Periodic minorants for the fluxonium potential φ² − 6 cos φ + 3 cos 2φ

A Josephson junction shunted by an inductor, at zero flux, has H = 4n² + V in units of its charging energy, with V = φ² − 6 cos φ + 3 cos 2φ. Here n = −i d/dφ, and φ runs over the whole line. Bound the two lowest levels, E₀ and E₁.

Bounds, including those on π² and E₁ − E₀, are rounded outwards (lower ones down, upper ones up). Gaps come from the printed numbers.

Replacing the cosines by −9 leaves an oscillator of frequency 4, so E₀ ≥ −7.00 and E₁ ≥ −3.00. To do better, take a whole number M, put z = cos(φ/M), and keep the first J of the positive terms in φ² = M²[2(1 − z) + (1/3)(1 − z)² + (4/45)(1 − z)³ + …], for |φ| ≤ πM. Neumann cuts at ±πM only lower the levels, so in each parity the lesser of the inner level and the least V outside is a lower bound. With M = 2, V > 30.2 outside, as π² > 9.8, and J = 1 gives V ≥ 24z⁴ − 36z² − 8z + 17 inside. The inner problem's lowest even and odd states ψ have the sign of a factor G, so μₜ = ∫zᵗGψ dφ are moments of a positive measure (Handy and Bessis). Write (H − E)Gh(z) = GR, with primes for d/dz. Then ∫GRψ dφ = 0 is their recursion.
For E₀, with G = 1 and μ₀ = 1:
  R = (z² − 1)h″ + zh′ + (24z⁴ − 36z² − 8z + 17 − E)h
  24μₜ₊₄ − 36μₜ₊₂ − 8μₜ₊₁ + [(t² + 17) − E]μₜ − t(t − 1)μₜ₋₂ = 0
  μ₄ = (−17 + E + 8μ₁ + 36μ₂)/24
  μ₅ = (−18μ₁ + Eμ₁ + 8μ₂ + 36μ₃)/24
  μ₆ = (−47 + 3E + 24μ₁ + 66μ₂ + 2Eμ₂ + 16μ₃)/48
At E = −1.5,
  h = −z⁶ + 0.6z⁵ + 1.2z⁴ − 0.6z³ + 0.85z² − 0.1z + 0.108
  h′ = −6z⁵ + 3z⁴ + 4.8z³ − 1.8z² + 1.7z − 0.1
  h″ = −30z⁴ + 12z³ + 14.4z² − 3.6z + 1.7
  R = −24z¹⁰ + 14.4z⁹ + 64.8z⁸ − 28z⁷ − 82.1z⁶ + 35.7z⁵ + 48.192z⁴ − 31.7z³ + 1.637z² + 0.786z + 0.298
R is positive for −1 < z < 1, with minimum 0.0022 at z ≈ 0.888. As h > 0 too, the local energy E + R/h exceeds E, and E₀ > −1.5 (Barta).
For E₁, with G = sin(φ/4) and μ₀ = 1:
  R = (z² − 1)h″ + (2z + 1)h′ + (24z⁴ − 36z² − 8z + 17.25 − E)h
  24μₜ₊₄ − 36μₜ₊₂ − 8μₜ₊₁ + [0.25(4t² + 4t + 69) − E]μₜ + tμₜ₋₁ − t(t − 1)μₜ₋₂ = 0
  μ₄ = (−69 + 4E + 32μ₁ + 144μ₂)/96
  μ₅ = (−4 − 77μ₁ + 4Eμ₁ + 32μ₂ + 144μ₃)/96
  μ₆ = (−191 + 12E + 80μ₁ + 246μ₂ + 8Eμ₂ + 64μ₃)/192
At E = 3.2,
  h = −z⁶ + 2.5z⁴ + z³ + z² + 0.2z + 0.24
  h′ = −6z⁵ + 10z³ + 3z² + 2z + 0.2
  h″ = −30z⁴ + 30z² + 6z + 2
  R = −24z¹⁰ + 96z⁸ + 32z⁷ − 122.05z⁶ − 57.2z⁵ + 76.885z⁴ + 20.85z³ − 17.19z² − 2.71z + 1.572
R is positive for −1 < z < 1, with minimum 0.038 at z ≈ 0.827. Also h > 0, so E₁ > 3.2.

The table has the best bounds found for other M and J too, each with an exactly checked h. Diagonalization guides the choice of M, E and the highest moment, and the times leave out the lower orders run first. The gap is from E₀'s lower bound to its best upper bound, which is given below, relative to E₁ − E₀ ≈ 5.12.

M | J | highest moment in either parity | E₀ ≥ | E₁ ≥ | gap | seconds
2 | 1 | 16 | −1.444 | 3.58 | 0.0066 | 0.3
2 | 2 | 20 | −1.4136 | 3.692 | 6.6×10⁻⁴ | 0.4
3 | 1 | 24 | −1.426 | 3.654 | 0.0031 | 0.6
3 | 3 | 32 | −1.410255 | 3.70876 | 1.1×10⁻⁵ | 1
4 | 4 | 40 | −1.41020044 | 3.7090857 | 1.4×10⁻⁷ | 2
5 | 8 | 48 | −1.41020072 | 3.70909051 | 2.0×10⁻⁷ | 5

For M = 3 and J = 3 the potential is 96z⁶ − 144z⁴ − 24.8z³ + 59.4z² − 8.4z + 18.8. Moments up to z⁸, z¹², z¹⁶, z²⁰, z²⁴ and z³² give E₀ ≥ −2.21, −1.67, −1.425, −1.41082, −1.41032 and −1.410255.

From above, a Gaussian of variance v, and φ times it, have the energies
  1/v + v − 6 exp(−0.5v) + 3 exp(−2v)
  3/v + 3v − 6(1 − v) exp(−0.5v) + 3(1 − 4v) exp(−2v)

oscillator states of each parity | v | E₀ ≤ | E₁ ≤
1 | 0.7 | −1.359 | 3.786
4 | 0.5 | −1.41006 | 3.70932
12 | 0.5 | −1.41019972 | 3.70909072
45 | 0.4 | −1.41019972 | 3.70909072

So the best bounds put the transition energy E₁ − E₀ in [5.11929023, 5.11929116].